Weighted clusters for a compass-type model on the Shastry–Sutherland lattice, K = (1, 1, 1)

Spins 1/2 with Pauli matrices σ = (X, Y, Z) sit on the infinite Shastry–Sutherland lattice (a square lattice with orthogonal diagonal dimers, equivalent to the tiling 3².4.3.4). Its 2D cell has four sites (A1 to A4), and A2(−1,0) is A2 shifted by (−1,0) cells. Each cell's ten bonds form three symmetry classes:
class 1, K₁ = 1: x-bonds A1–A2, A1–A2(−1,0), A3–A4, A3–A4(−1,0) (making chains)
class 2, K₂ = 1: y-bonds A1–A3, A1–A3(0,1), A2–A4, A2–A4(0,1) (making chains)
class 3, K₃ = 1: y-bonds A1–A4(−1,1), A2–A3 (making dimers)
H = Σ K σᵞᵢσᵞⱼ counts each bond once. Here γ is the bond's own axis. Bound the ground-state energy per site, e.

Bounds are rounded outwards (lower ones down, upper ones up). Unless stated otherwise, gaps and percentages come from the printed numbers.

Let k₁, k₂, k₃ be the means of ⟨σᵞσᵞ⟩ over each class. Then e = k₁ + k₂ + 0.5 k₃. A site's half of its bonds splits by axis into anticommuting sums, with norms (1, 1.5) at A1. Their squares add, so e ≥ −√(1² + 1.5²) ≥ −1.8028.

Any state bounds e from above. These repeat a unit along the given cell vectors, perhaps with commuting or disjoint gates on top, so that interval arithmetic can evaluate them on the infinite lattice.
optimized unit | repeated by | e ≤
four unentangled spins | (1,0) (0,1) | −1.5 + 10⁻⁶
four spins with 10 commuting gates exp(−iθSᶻSᶻ), one a bond, in local axes | (1,0) (0,1) | −1.5821
one 16-site cluster | (2,0) (0,2) | −1.5637
one 16-site cluster joined by three 4-site gates | (2,0) (0,2) | −1.5844

For Anderson's cluster bound, spread one cell's total couplings, 4 for k₁, 4 for k₂ and 2 for k₃, over the matching terms in a cluster, to make an operator W. Averaged over its symmetry copies, ⟨W⟩ = 4e in the ground state, so e ≥ λ/4 for its lowest eigenvalue λ. The weights can be tuned, and other terms added with weights that cancel over equivalent places, since neither changes that average. These are five of 46 clusters tried with tuned weights, each the best trade-off of bound and simplicity in its size range, except III, picked as a weaker contrast:
I, A1 with three of its five neighbours and one further site: A1, A4(−1,1), A3(0,1), A2, A4(0,1)
II, a triangle with four of its eight neighbours: A1, A2, A3, A4, A2(−1,0), A4(−1,0), A4(−1,1)
III, a square with four of its eight neighbours: A1, A2, A4(0,1), A3(0,1), A1(1,0), A4(−1,1), A3, A2(0,1)
IV, A1 with its five neighbours and three further sites: A1, A4(−1,1), A2(−1,0), A3(0,1), A2, A3, A4(0,1), A4(−1,0), A4
V, A1 with its five neighbours and five further sites: A1, A4(−1,1), A2(−1,0), A3(0,1), A2, A3, A4(0,1), A4(−1,0), A4, A2(0,1), A1(1,0)

The table has certified lower bounds on e, with the number of free weights in brackets. The gap is from a row's best bound to the best trial state's energy, relative to that energy's magnitude, 1.5844.
cluster | sites | bonds by class | equal weights | tuned weights | added pair terms | added four-site terms | gap | seconds
I | 5 | 3+2+1 | −1.6645 | −1.6583 (3) | −1.6405 (9) | −1.6405 (15) | 3.5% | 0.1
II | 7 | 4+4+2 | −1.6629 | −1.6254 (7) | −1.6155 (27) | not run | 2.0% | 0.6
III | 8 | 4+4+4 | −1.6926 | −1.6374 (3) | −1.6233 (15) | not run | 2.5% | 0.4
IV | 9 | 6+6+2 | −1.6465 | −1.6096 (11) | −1.6033 (66) | not run | 1.2% | 26
V | 11 | 7+7+4 | −1.6388 | −1.5978 (15) | −1.5908 (105) | not run | 0.40% | 46
On V, tuned weights close 75% of the gap from −1.6388 and added pair terms 13%. The 7 sites of II beat the 8 of III by 0.0078.

Number the sites of V from 1 to 11. Each row's terms share its weight evenly.
for | terms | equal weight | mean in a ground state of that W | tuned weight
k₁ | 1–3 | 4/7 | −0.246 | 0.7
k₁ | 1–5 | 4/7 | −0.224 | 1.06
k₁ | 2–4 | 4/7 | −0.289 | 0.47
k₁ | 4–7 | 4/7 | −0.226 | 0.41
k₁ | 5–11 | 4/7 | −0.303 | 0.38
k₁ | 6–8 | 4/7 | −0.393 | 0.49
k₁ | 6–9 | 4/7 | −0.406 | 0.49
k₂ | 1–4 | 4/7 | −0.887 | 1.74
k₂ | 1–6 | 4/7 | −0.818 | 1.5
k₂ | 2–3 | 4/7 | −0.930 | 0.02
k₂ | 3–8 | 4/7 | −0.888 | 0.2
k₂ | 5–7 | 4/7 | −0.904 | 0.66
k₂ | 5–9 | 4/7 | −0.857 | 0.35
k₂ | 7–10 | 4/7 | −0.973 | −0.47
k₃ | 1–2 | 0.5 | −0.908 | 0.4
k₃ | 4–10 | 0.5 | −0.929 | 0.5
k₃ | 5–6 | 0.5 | −0.809 | 1.1
k₃ | 7–11 | 0.5 | −0.926 | 0
Equal weights let k₁ be −0.406 on 6–9 but −0.224 on the equivalent 1–5. Tuning gives these two terms the weights 0.49 and 1.1, and both means become −0.225 in a mixture of the tuned W's lowest states. With these rounded weights, interval Cholesky factorization proves W ≥ −6.3912, so e ≥ −1.5978.

That optimum still tells apart operators that the lattice makes equivalent. Added terms equalize the sets (a), (b) and (c) in turn, each the best of up to four tried, using 13 of the 90 further free weights.
set | added terms | mean just before its turn | weight
(a) | Y₁Y₁₁ | 0.901 | −0.653
(a) | Y₂Y₇ | 0.943 | 0.45
(a) | Y₃Y₅ | 0.901 | −0.263
(a) | Y₈Y₉ | 0.942 | 0.466
(b) | Y₂Y₅ | −0.907 | 0.428
(b) | Y₂Y₁₀ | −0.946 | −0.313
(b) | Y₄Y₁₁ | −0.915 | −0.185
(b) | Y₅Y₈ | −0.894 | 0.435
(b) | Y₆Y₁₁ | −0.916 | −0.365
(c) | Z₁Z₃ | 0.173 | −0.046
(c) | Z₁Z₅ | 0.173 | −0.119
(c) | Z₂Z₄ | 0.185 | 0.269
(c) | Z₄Z₇ | 0.184 | −0.087
(c) | Z₅Z₁₁ | 0.171 | −0.214
(c) | Z₆Z₈ | 0.183 | 0.003
(c) | Z₆Z₉ | 0.184 | 0.194
The 18 earlier weights are now 0.699, 1.244, 0.587, 0.218, 0.411, 0.317, 0.524, 1.415, 1.335, −0.13, 0.079, 0.826, 0.609, −0.134, 0.698, 0.479, 0.934, −0.111. With this rounding, W ≥ −6.3687, so e ≥ −1.5922, a gain of 0.0056. With unrounded weights, the three steps bring 57%, 33% and 10% of the gain. The table's −1.5908 comes from a separate certificate, with all 105 free weights tuned to seven decimals.

The best lower bound is the table's entry for V with added pair terms, whose certificate isn't printed. So −1.5908 ≤ e ≤ −1.5844, which is 0.0844 to 0.0908 below the unentangled state's −1.5. Diagonalizing 16 sites with periods (2,0) (0,2) gives an uncertified −1.5894.
uncertified mean | optimum of cluster V | best trial state | difference × coefficient in e
k₁ | −0.2027 | −0.1713 | 0.0314
k₂ | −0.9253 | −0.9421 | −0.0168
k₃ | −0.9252 | −0.9421 | −0.0085
The last column adds up to 0.0061, which differs from cluster V's gap of 0.0064 owing to rounding.

Retuning cluster V, without added terms, at other values of K₂ gives these bounds, beside its uncertified means:
K₂ | e ≥ | k₁ | k₂ | k₃
0.25 | −1.0902 | −0.86 | −0.21 | −0.35
0.5 | −1.1878 | −0.56 | −0.61 | −0.65
0.75 | −1.3761 | −0.32 | −0.85 | −0.85
1.25 | −1.8309 | −0.18 | −0.94 | −0.94
1.5 | −2.0693 | −0.15 | −0.96 | −0.96
2 | −2.5541 | −0.12 | −0.97 | −0.97
Used as a trial state at another K₂, the original ground state has energy e + (k₂)(K₂ − 1), which can't be below that row's bound. Since e ≤ −1.5844, K₂ = 2 gives k₂ ≥ (−2.5541 + 1.5844)/1 ≥ −0.970 and K₂ = 0.75 gives k₂ ≤ (−1.3761 + 1.5844)/(−0.25) ≤ −0.833.